Weighted clusters for the spin-1/2 Heisenberg model in a field on a five-coordinated tetragonal net, J = (1, 1, 0.5), h = 3

Spins 1/2 sit on an infinite five-coordinated tetragonal net. Its 3D cell has four sites (A1 to A4), and A2(0,1,1) is A2 shifted by (0,1,1) cells. Each cell's ten bonds form three symmetry classes:
class 1, J₁ = 1: A1–A2, A1–A2(0,1,1), A3–A4, A3–A4(−1,−1,0) (making chains)
class 2, J₂ = 1: A1–A2(0,0,1), A1–A2(1,1,1), A3–A4(0,−1,0), A3–A4(0,0,1) (making chains)
class 3, J₃ = 0.5: A1–A4(−1,0,0), A2–A3 (making dimers)
H = Σ J Sᵢ·Sⱼ − h Σ Sᶻᵢ counts each bond once, with h = 3 and ħ = 1. Bound the ground-state energy per site, e.

Bounds are rounded outwards (lower ones down, upper ones up), and a tiny safety margin can shift even round values. Unless stated otherwise, gaps and percentages come from the printed numbers.

Let c₁, c₂, c₃ be the means of ⟨S·S⟩ over each class and m that of ⟨Sᶻ⟩ over the sites. Then e = c₁ + c₂ + 0.25 c₃ − 3m. Let each bond take the field (2/3)|J| from each end. One bond splits by its total Sᶻ, with levels −0.75, 0.25, −5/12, 11/12 in classes 1 and 2; −0.375, 0.125, −5/24, 11/24 in class 3. Term by term, e ≥ −2 × 0.75 − (1/2) × 0.375 = −1.6875.

Any state bounds e from above. These repeat a unit along the given cell vectors, perhaps with commuting or disjoint gates on top, so that interval arithmetic can evaluate them on the infinite lattice.
optimized unit | repeated by | e ≤
four unentangled spins | (1,0,0) (0,1,0) (0,0,1) | −1.0625 + 10⁻⁶
four spins with 10 commuting gates exp(−iθSᶻSᶻ), one a bond, in local axes | (1,0,0) (0,1,0) (0,0,1) | −1.1027
two 12-site clusters | (2,1,0) (1,1,2) (1,−1,0) | −1.0866
two 10-site clusters joined by five 4-site gates | (2,1,1) (1,2,1) (0,1,2) | −1.1015

For Anderson's cluster bound, spread one cell's total couplings, 4 for c₁, 4 for c₂, 1 for c₃ and −12 for m, over the matching terms in a cluster, to make an operator W. Averaged over its symmetry copies, ⟨W⟩ = 4e in the ground state, so e ≥ λ/4 for its lowest eigenvalue λ. The weights can be tuned, and other terms added with weights that cancel over equivalent places, since neither changes that average. These are five of 38 clusters tried with tuned weights, each the best trade-off of bound and simplicity in its size range, except IV, picked as a weaker contrast:
I, A1 with its five neighbours and one further site: A1, A4(−1,0,0), A2, A2(0,1,1), A2(0,0,1), A2(1,1,1), A3
II, a class-1 bond with seven of its eight neighbours: A1, A2, A3, A4(−1,0,0), A1(0,−1,−1), A1(0,0,−1), A1(−1,−1,−1), A2(0,0,1), A2(1,1,1)
III, a class-1 bond with its eight neighbours and two further sites: A1, A2, A3, A4(−1,0,0), A1(0,−1,−1), A2(0,1,1), A1(0,1,1), A2(0,−1,−1), A1(0,0,−1), A2(0,0,1), A1(−1,−1,−1), A2(1,1,1)
IV, a hexagon with six of its 18 neighbours: A1, A2, A3, A4(0,0,1), A3(0,1,1), A2(0,1,1), A4(−1,0,0), A1(1,0,1), A2(0,0,1), A2(1,1,1), A3(0,0,1), A3(1,1,1)
V, a class-1 bond with its eight neighbours and four further sites: A1, A2, A3, A4(−1,0,0), A1(0,−1,−1), A2(0,1,1), A4(0,0,1), A3(−1,0,−1), A1(0,0,−1), A2(0,0,1), A1(−1,−1,−1), A2(1,1,1), A1(0,1,1), A2(0,−1,−1)

The table has certified lower bounds on e, with the number of free weights in brackets. The gap is from a row's best bound to the best trial state's energy, relative to that energy's magnitude, 1.1027.
cluster | sites | bonds by class | equal weights | tuned weights | added pair terms | added three-site terms | gap | seconds
I | 7 | 2+2+2 | −1.8152 | −1.2008 (7) | −1.1939 (17) | −1.1937 (43) | 8.3% | 0.5
II | 9 | 2+4+2 | −1.6662 | −1.1805 (9) | −1.1700 (29) | −1.1642 (111) | 5.6% | 6
III | 12 | 5+4+2 | −1.5471 | −1.1655 (6) | −1.1557 (22) | −1.1534 (90) | 4.6% | 14
IV | 12 | 4+4+6 | −1.7302 | −1.1950 (4) | −1.1864 (10) | −1.1861 (26) | 7.6% | 2
V | 14 | 5+6+2 | −1.4365 | −1.1629 (8) | −1.1492 (34) | not run | 4.2% | 24
On V, tuned weights close 82% of the gap from −1.4365 and added pair terms 4.1%. The 9 sites of II beat the 12 of IV by 0.0219.

Number the sites of III from 1 to 12. Each row's terms share its weight evenly.
for | terms | equal weight | mean in a ground state of that W | tuned weight
c₁ | 1–2 | 0.8 | −0.065 | 2.19
c₁ | 1–6, 2–5 | 1.6 | −0.419 | 1.57
c₁ | 5–8, 6–7 | 1.6 | 0.161 | 0.24
c₂ | 1–10, 1–12, 2–9, 2–11 | 4 | −0.378 | 4
c₃ | 1–4, 2–3 | 1 | −0.211 | 1
m | 1, 2 | −2 | −0.203 | −7.8
m | 3, 4 | −2 | 0.485 | −0.5
m | 5, 6 | −2 | 0.392 | −1.06
m | 7, 8 | −2 | 0.491 | −0.17
m | 9, 10, 11, 12 | −4 | 0.417 | −2.47
Equal weights let m be −0.203 on site 1 but 0.491 on the equivalent site 7. Tuning gives these two terms the weights −3.9 and −0.085, and both means become 0.262 in a mixture of the tuned W's lowest states. For total Sᶻ = 2, 3, 4, 5, 6, W's lowest levels are −4.6282, −4.6617, −4.6620, −4.5148, −3.7500, and no other sector goes below the least of them. With these rounded weights, interval Cholesky factorization proves W ≥ −4.6620, so e ≥ −1.1655.

That optimum still tells apart operators that the lattice makes equivalent. Added terms equalize the sets (a), (b) and (c) in turn, each the best of up to four tried, using three of the 16 further free weights.
set | added terms | mean just before its turn | weight
(a) | SˣSˣ + SʸSʸ on 1–9, 1–11, 2–10, 2–12 | 0.159 | −0.9
(a) | SˣSˣ + SʸSʸ on 5–9, 5–11, 6–10, 6–12 | 0.201 | 0.9
(b) | SˣSˣ + SʸSʸ on 1–5, 2–6 | 0.152 | 0.41
(b) | SˣSˣ + SʸSʸ on 1–7, 2–8 | 0.113 | −0.41
(c) | SˣSˣ + SʸSʸ on 1–3, 2–4 | 0.157 | −0.27
(c) | SˣSˣ + SʸSʸ on 3–5, 4–6 | 0.206 | 0.27
The ten earlier weights are now 1.96, 2.07, −0.03, 4, 1, −8.17, −0.49, −0.85, −0.06, −2.43. With this rounding, W ≥ −4.6284, so e ≥ −1.1571, a gain of 0.0084. With unrounded weights, the three steps bring 61%, 21% and 18% of the gain. The table's −1.1557 comes from a separate certificate, with all 22 free weights tuned to seven decimals.

The best lower bound is the table's entry for V with added pair terms, whose certificate isn't printed. So −1.1492 ≤ e ≤ −1.1027, which is 0.0402 to 0.0867 below the unentangled state's −1.0625. Diagonalizing 16 sites with periods (1,2,1) (1,0,1) (1,0,−1) gives an uncertified −1.1345.
uncertified mean | optimum of cluster V | best trial state | difference × coefficient in e
c₁ | −0.1412 | −0.1042 | 0.0370
c₂ | −0.1586 | −0.1042 | 0.0544
c₃ | −0.1050 | −0.0824 | 0.0057
m | 0.2744 | 0.2912 | −0.0504
The last column adds up to 0.0467, which differs from cluster V's gap of 0.0465 owing to rounding.

Retuning cluster III, without added terms, at other values of h gives these bounds, beside its uncertified means:
h | e ≥ | c₁ | c₂ | c₃ | m
0 | −0.7930 | −0.36 | −0.37 | −0.26 | 0.00
1 | −0.8275 | −0.33 | −0.35 | −0.25 | 0.08
2 | −0.9494 | −0.27 | −0.29 | −0.21 | 0.17
4 | −1.4829 | 0.02 | 0.01 | 0.02 | 0.38
5 | −1.9376 | 0.25 | 0.25 | 0.25 | 0.50
7 | −2.9376 | 0.25 | 0.25 | 0.25 | 0.50
Used as a trial state at another h, the original ground state has energy e + (−m)(h − 3), which can't be below that row's bound. Since e ≤ −1.1027, h = 4 gives m ≤ (−1.4829 + 1.1027)/(−1) ≤ 0.381 and h = 2 gives m ≥ (−0.9494 + 1.1027)/1 ≥ 0.153.